Which excitation classes a density-matrix bound needs: barrelene (C₈H₈), (10e, 10o)

The model geometry is D3h, with these bond lengths in Å: C1–C2, C4–C5, C7–C8 1.32; C1–C6, C2–C3, C3–C4, C3–C8, C5–C6, C6–C7 1.52; C1–H1, C2–H2, C4–H4, C5–H5, C7–H7, C8–H8 1.07; C3–H3, C6–H6 1.09. Angles: C4–C3–C2 105°, H2–C2–C3 120°. Dihedrals: C4–C3–C2–C1 about 55°, C6–C1–C2–C3 0°, H3–C3–C2–C1 180°, H2–C2–C3–C4 about −125°, H1–C1–C2–C3 180°. H is the Coulomb Hamiltonian of 10 electrons in the 10 natural orbitals of a ¹A₁ CASSCF/6-31G solution, with 23 inner orbitals (9 a₁, 3 a₂, 4 b₁, 7 b₂) kept full. This finite model is defined by its integrals in double precision, and its lower bounds say nothing about the continuum.

Orbitals (C2v labels; main atomic weights):
1 (a₁): σ(C3–H3, C6–H6); H3/H6 1s 44%, C3/C6 2p 44%
2 (b₂): σ(C3–H3, C6–H6); C3/C6 2p 46%, H3/H6 1s 44%
3 (a₁): π(C4–C5, C7–C8); C4/C5/C7/C8 2p 98%
4 (b₁): π(C1–C2); C1/C2 2p 65%, C4/C5/C7/C8 2p 34%
5 (b₁): π(C–C); C1/C2/C4/C5/C7/C8 2p 100%
6 (a₂): π*(C1–C2); C1/C2 2p 64%, C4/C5/C7/C8 2p 35%
7 (b₂): π*(C4–C5, C7–C8); C4/C5/C7/C8 2p 96%
8 (a₂): π*(C–C); C1/C2/C4/C5/C7/C8 2p 100%
9 (a₁): σ*(C3–H3, C6–H6); H3/H6 1s 53%, C3/C6 2p 28%
10 (b₂): σ*(C3–H3, C6–H6); H3/H6 1s 54%, C3/C6 2p 32%

The determinant Φ with occupations |2222200000⟩ lies at −307.3889 hartree. E is H's lowest singlet eigenvalue, in millihartree (mEh) from there, and −E will be called the correlation energy. If operators are sorted by whether each index is filled or empty in Φ, which classes tighten the lower bound?

Energy bounds are rounded outwards (lower ones down, upper ones up). The gaps and percentages that follow come from the printed numbers.

⟨H⟩ is linear in the one- and two-electron density matrices (the moments), so its minimum under conditions that every state obeys is a lower bound, here certified in interval arithmetic. The minimizing moments are called the optimum. With annihilators a, occupations n = a†a and their total N, ⟨B†B⟩ ≥ 0 for any linear combination B of monomials aa (D), a†a† (Q) or a†a (G). For aaa (T1) or a†aa (T2), the three-electron terms cancel in ⟨B†B + BB†⟩ ≥ 0. The moments are spin-invariant, and obey the sum rules ⟨X(N − 10)⟩ = ⟨XS_z⟩ = 0 for X = 1 or a†a.

Full CI (4,936 ¹A₁ functions) gives a state Ψ with the leading weights |2222200000⟩ 0.851, |2221110100⟩ 0.021, |2212101100⟩ 0.021, |2220220000⟩ 0.0097, |2202202000⟩ 0.0097, |2212111000⟩ 0.0094 and occupations 1.982, 1.982, 1.917, 1.917, 1.887, 0.096, 0.096, 0.086, 0.018, 0.018. Ψ proves E ≤ −127.7363 and is numerically exact, so a lower bound's gap to that is its own slack. DQG gives E ≥ −128.654 in 0.3 s, a gap of 0.9177 mEh, or 0.72% of the correlation energy.

Write o for an annihilator on the filled orbitals 1, 2, 3, 4 and 5, and v for one on the empty 6, 7, 8, 9 and 10. The column Φ has ⟨B†B⟩, or ⟨B†B + BB†⟩, in Φ for a monomial B on distinct spin orbitals. Moments are uncertified. Barring one class of monomials from the B of DQG gives:
class | monomials | Φ | E ≥ without it | factor on the gap
oo (D) | C(10,2) = 45 | 1 | −128.960 | ×1.33
ov (D) | 10×10 = 100 | 0 | −128.754 | ×1.11
vv (D) | C(10,2) = 45 | 0 | −129.006 | ×1.38
o†o† (Q) | C(10,2) = 45 | 0 | −129.064 | ×1.45
o†v† (Q) | 10×10 = 100 | 0 | −128.761 | ×1.12
v†v† (Q) | C(10,2) = 45 | 1 | −128.980 | ×1.36
o†o (G) | 10×10 = 100 | 0 | −163.9 | ×39.4
o†v (G) | 10×10 = 100 | 0 | −272.5 | ×158
v†o (G) | 10×10 = 100 | 1 | −263.2 | ×148
v†v (G) | 10×10 = 100 | 0 | −163.4 | ×38.9

Without vv, the optimum violates D, for example on orbitals 6 [π*(C1–C2)] and 7 [π*(C4–C5, C7–C8)]. Take B₁ = a₇↓a₇↑ and B₂ = a₆↓a₆↑.
rounded mean of | Ψ | optimum
B₁†B₁ = n₇↑n₇↓ | 0.026 | 0.011
B₂†B₂ = n₆↑n₆↓ | 0.026 | 0.011
B₁†B₂ = a†₇↑a†₇↓a₆↓a₆↑ | 0.009 | −0.027
In the last column the cross term's size exceeds the Cauchy–Schwarz limit √(0.011×0.011) = 0.011. For B = B₁ + B₂, ⟨B†B⟩ = 0.011 + 0.011 − 2×0.027 = −0.032, against 0.070 in Ψ.

Without o†o†, the optimum violates Q, for example on orbitals 3 [π(C4–C5, C7–C8)], 4 [π(C1–C2)] and 7 [π*(C4–C5, C7–C8)]. Take B₁ = a†₇↑a†₇↓, B₂ = a†₃↑a†₃↓ and B₃ = a†₄↑a†₄↓.
rounded mean of | Ψ | optimum
B₁†B₁ = (1−n₇↑)(1−n₇↓) = 1 − n₇↑ − n₇↓ + n₇↑n₇↓ | 0.930 | 0.930
B₂†B₂ = (1−n₃↑)(1−n₃↓) = 1 − n₃↑ − n₃↓ + n₃↑n₃↓ | 0.020 | 0.012
B₃†B₃ = (1−n₄↑)(1−n₄↓) = 1 − n₄↑ − n₄↓ + n₄↑n₄↓ | 0.020 | 0.012
B₁†B₂ = a₇↓a₇↑a†₃↑a†₃↓ = a†₃↑a†₃↓a₇↓a₇↑ | −0.103 | −0.107
B₁†B₃ = a₇↓a₇↑a†₄↑a†₄↓ = a†₄↑a†₄↓a₇↓a₇↑ | −0.029 | −0.041
B₂†B₃ = a₃↓a₃↑a†₄↑a†₄↓ = a†₄↑a†₄↓a₃↓a₃↑ | 0.006 | −0.016
For B = B₁ + 4B₂ + 3B₃, the last column gives ⟨B†B⟩ = 0.930 + 16×0.012 + 9×0.012 − 8×0.107 − 6×0.041 − 24×0.016 = −0.256, against 0.576 in Ψ.

Without o†v, the optimum violates G, for example on orbitals 4 [π(C1–C2)], 5 [π(C–C)], 6 [π*(C1–C2)] and 8 [π*(C–C)]. Take B₁ = a†₆↑a₄↑, B₂ = a†₅↑a₈↑ and B₃ = a†₅↓a₈↓.
rounded mean of | Ψ | optimum
B₁†B₁ = n₄↑(1−n₆↑) = n₄↑ − n₄↑n₆↑ | 0.935 | 0.915
B₂†B₂ = (1−n₅↑)n₈↑ = n₈↑ − n₅↑n₈↑ | 0.021 | 0.085
B₃†B₃ = (1−n₅↓)n₈↓ = n₈↓ − n₅↓n₈↓ | 0.021 | 0.085
B₁†B₂ = a†₄↑a₆↑a†₅↑a₈↑ = a†₄↑a†₅↑a₈↑a₆↑ | 0.008 | 0.279
B₁†B₃ = a†₄↑a₆↑a†₅↓a₈↓ = a†₄↑a†₅↓a₈↓a₆↑ | 0.078 | 0.279
B₂†B₃ = a†₈↑a₅↑a†₅↓a₈↓ = −a†₅↓a†₈↑a₈↓a₅↑ | 0.003 | 0.000
For B = B₁ − 2B₂ − 2B₃, the last column gives ⟨B†B⟩ = 0.915 + 4×0.085 + 4×0.085 − 4×0.279 − 4×0.279 + 8×0.000 = −0.637, against 0.783 in Ψ.

Now add one three-index class to DQG. An eigenvalue is the least value of a condition's mean square over B with coefficients of norm 1, here at the DQG optimum (– if above −10⁻⁵).
class | monomials | Φ | eigenvalue | E ≥ | gap closed
ooo (T1) | C(10,3) = 120 | 1 | – | −128.654 | 0%
oov (T1) | C(10,2)×10 = 450 | 0 | −0.0041 | −128.294 | 39%
ovv (T1) | 10×C(10,2) = 450 | 0 | −0.0040 | −128.282 | 41%
vvv (T1) | C(10,3) = 120 | 1 | – | −128.654 | 0%
o†oo (T2) | 10×C(10,2) = 450 | 0 | −0.0055 | −128.603 | 5.6%
o†ov (T2) | 10×10×10 = 1000 | 0 | −0.0045 | −128.426 | 25%
o†vv (T2) | 10×C(10,2) = 450 | 1 | – | −128.654 | 0%
v†oo (T2) | 10×C(10,2) = 450 | 1 | – | −128.654 | 0%
v†ov (T2) | 10×10×10 = 1000 | 0 | −0.0057 | −128.301 | 38%
v†vv (T2) | 10×C(10,2) = 450 | 0 | −0.0039 | −128.612 | 4.6%

Within ovv, the DQG optimum violates T1, for example on orbitals 2 [σ(C3–H3, C6–H6)], 6 [π*(C1–C2)], 7 [π*(C4–C5, C7–C8)] and 8 [π*(C–C)]. Take B₁ = a₆↓a₆↑a₂↑, B₂ = a₇↓a₇↑a₂↑ and B₃ = a₈↓a₈↑a₂↑ (braces are anticommutators).
rounded mean of | Ψ | DQG
{B₁†, B₁} = n₂↑n₆↑n₆↓ + (1−n₂↑)(1−n₆↑)(1−n₆↓) = 1 − n₂↑ − n₆↑ − n₆↓ + n₂↑n₆↑ + n₂↑n₆↓ + n₆↑n₆↓ | 0.0342 | 0.0245
{B₂†, B₂} = n₂↑n₇↑n₇↓ + (1−n₂↑)(1−n₇↑)(1−n₇↓) | 0.0342 | 0.0245
{B₃†, B₃} = n₂↑n₈↑n₈↓ + (1−n₂↑)(1−n₈↑)(1−n₈↓) | 0.0231 | 0.0068
{B₁†, B₂} = [n₂↑ + (1−n₂↑)]a†₆↑a†₆↓a₇↓a₇↑ = a†₆↑a†₆↓a₇↓a₇↑ | 0.0085 | 0.0117
{B₁†, B₃} = [n₂↑ + (1−n₂↑)]a†₆↑a†₆↓a₈↓a₈↑ = a†₆↑a†₆↓a₈↓a₈↑ | 0.0145 | 0.0140
{B₂†, B₃} = [n₂↑ + (1−n₂↑)]a†₇↑a†₇↓a₈↓a₈↑ = a†₇↑a†₇↓a₈↓a₈↑ | 0.0145 | 0.0140
For B = B₁ + B₂ − 2B₃, the last column gives ⟨B†B + BB†⟩ = 0.0245 + 0.0245 + 4×0.0068 + 2×0.0117 − 4×0.0140 − 4×0.0140 = −0.0124, against 0.0618 in Ψ. Alone, this 3×3 block gives E ≥ −128.652, closing 0.2% of the gap.

Two classes in the same B also bring their cross terms. The best six of the 21 pairs within T1 or T2:
pair | their separate shares | E ≥ | gap closed
o†vv with v†ov | 0% and 38% | −128.059 | 65%
o†ov with v†oo | 25% and 0% | −128.124 | 58%
o†ov with v†vv | 25% and 4.6% | −128.137 | 56%
o†ov with v†ov | 25% and 38% | −128.142 | 56%
o†oo with v†ov | 5.6% and 38% | −128.143 | 56%
oov with ovv | 39% and 41% | −128.183 | 51%

Across o†vv and v†ov, the DQG optimum violates T2, for example on orbitals 3 [π(C4–C5, C7–C8)], 5 [π(C–C)], 7 [π*(C4–C5, C7–C8)], 8 [π*(C–C)] and 10 [σ*(C3–H3, C6–H6)]. Take B₁ = a†₃↓a₁₀↑a₈↑, B₂ = a†₅↓a₁₀↑a₇↑ and B₃ = a†₈↓a₁₀↑a₃↑.
rounded mean of | Ψ | DQG
{B₁†, B₁} = (1−n₃↓)n₈↑n₁₀↑ + n₃↓(1−n₈↑)(1−n₁₀↑) = n₃↓ − n₃↓n₈↑ − n₃↓n₁₀↑ + n₈↑n₁₀↑ | 0.9214 | 0.9399
{B₂†, B₂} = (1−n₅↓)n₇↑n₁₀↑ + n₅↓(1−n₇↑)(1−n₁₀↑) | 0.9085 | 0.9102
{B₃†, B₃} = n₃↑(1−n₈↓)n₁₀↑ + (1−n₃↑)n₈↓(1−n₁₀↑) | 0.0223 | 0.0101
{B₁†, B₂} = −[n₁₀↑ + (1−n₁₀↑)]a†₅↓a†₈↑a₇↑a₃↓ = −a†₅↓a†₈↑a₇↑a₃↓ | 0.0151 | 0.0161
{B₁†, B₃} = −[n₁₀↑ + (1−n₁₀↑)]a†₈↑a†₈↓a₃↓a₃↑ = −a†₈↑a†₈↓a₃↓a₃↑ | 0.0563 | 0.0628
{B₂†, B₃} = −[n₁₀↑ + (1−n₁₀↑)]a†₇↑a†₈↓a₅↓a₃↑ = −a†₇↑a†₈↓a₅↓a₃↑ | 0.0776 | 0.0869
For B = B₁ + B₂ − 11B₃, the last column gives ⟨B†B + BB†⟩ = 0.9399 + 0.9102 + 121×0.0101 + 2×0.0161 − 22×0.0628 − 22×0.0869 = −0.1890, against 1.6126 in Ψ. Alone, this 3×3 block gains next to nothing.

Across o†ov and v†oo, the DQG optimum violates T2, for example on orbitals 2 [σ(C3–H3, C6–H6)], 3 [π(C4–C5, C7–C8)], 5 [π(C–C)], 7 [π*(C4–C5, C7–C8)] and 8 [π*(C–C)]. Take B₁ = a†₈↓a₃↑a₂↓, B₂ = a†₇↓a₅↑a₂↓ and B₃ = a†₃↓a₈↑a₂↓.
rounded mean of | Ψ | DQG
{B₁†, B₁} = n₂↓n₃↑(1−n₈↓) + (1−n₂↓)(1−n₃↑)n₈↓ = n₈↓ + n₂↓n₃↑ − n₂↓n₈↓ − n₃↑n₈↓ | 0.9213 | 0.9397
{B₂†, B₂} = n₂↓n₅↑(1−n₇↓) + (1−n₂↓)(1−n₅↑)n₇↓ | 0.9085 | 0.9139
{B₃†, B₃} = n₂↓(1−n₃↓)n₈↑ + (1−n₂↓)n₃↓(1−n₈↑) | 0.0224 | 0.0099
{B₁†, B₂} = −[n₂↓ + (1−n₂↓)]a†₃↑a†₇↓a₈↓a₅↑ = −a†₃↑a†₇↓a₈↓a₅↑ | 0.0151 | 0.0161
{B₁†, B₃} = −[n₂↓ + (1−n₂↓)]a†₃↑a†₃↓a₈↓a₈↑ = −a†₃↑a†₃↓a₈↓a₈↑ | 0.0563 | 0.0628
{B₂†, B₃} = −[n₂↓ + (1−n₂↓)]a†₃↓a†₅↑a₈↑a₇↓ = −a†₃↓a†₅↑a₈↑a₇↓ | 0.0776 | 0.0869
For B = B₁ + B₂ − 11B₃, the last column gives ⟨B†B + BB†⟩ = 0.9397 + 0.9139 + 121×0.0099 + 2×0.0161 − 22×0.0628 − 22×0.0869 = −0.2097, against 1.6246 in Ψ. Alone, this 3×3 block gains next to nothing.

From the best pair, classes are added according to the eigenvalue that they expose at the last optimum.
added | eigenvalue | spin-adapted operators | E ≥ | gap over −E | DQG gap closed | seconds
o†vv, v†ov | −0.0083 | 550 | −128.059 | 0.25% | 65% | 1.1
o†oo | −0.0035 | 725 | −127.8314 | 0.074% | 90% | 1.5
o†ov | −0.0012 | 1100 | −127.7896 | 0.042% | 94% | 4.0
v†oo | −0.00002 | 1275 | −127.7836 | 0.037% | 95% | 5.4
v†vv | −0.00002 | 1450 | −127.7624 | 0.020% | 97% | 7.6
ooo, oov, ovv, vvv | not calculated | 1900 | −127.7624 | 0.020% | 97% | 9.7

With 29% of the operators, o†vv and v†ov bring 67% of what all of T1 and T2 bring.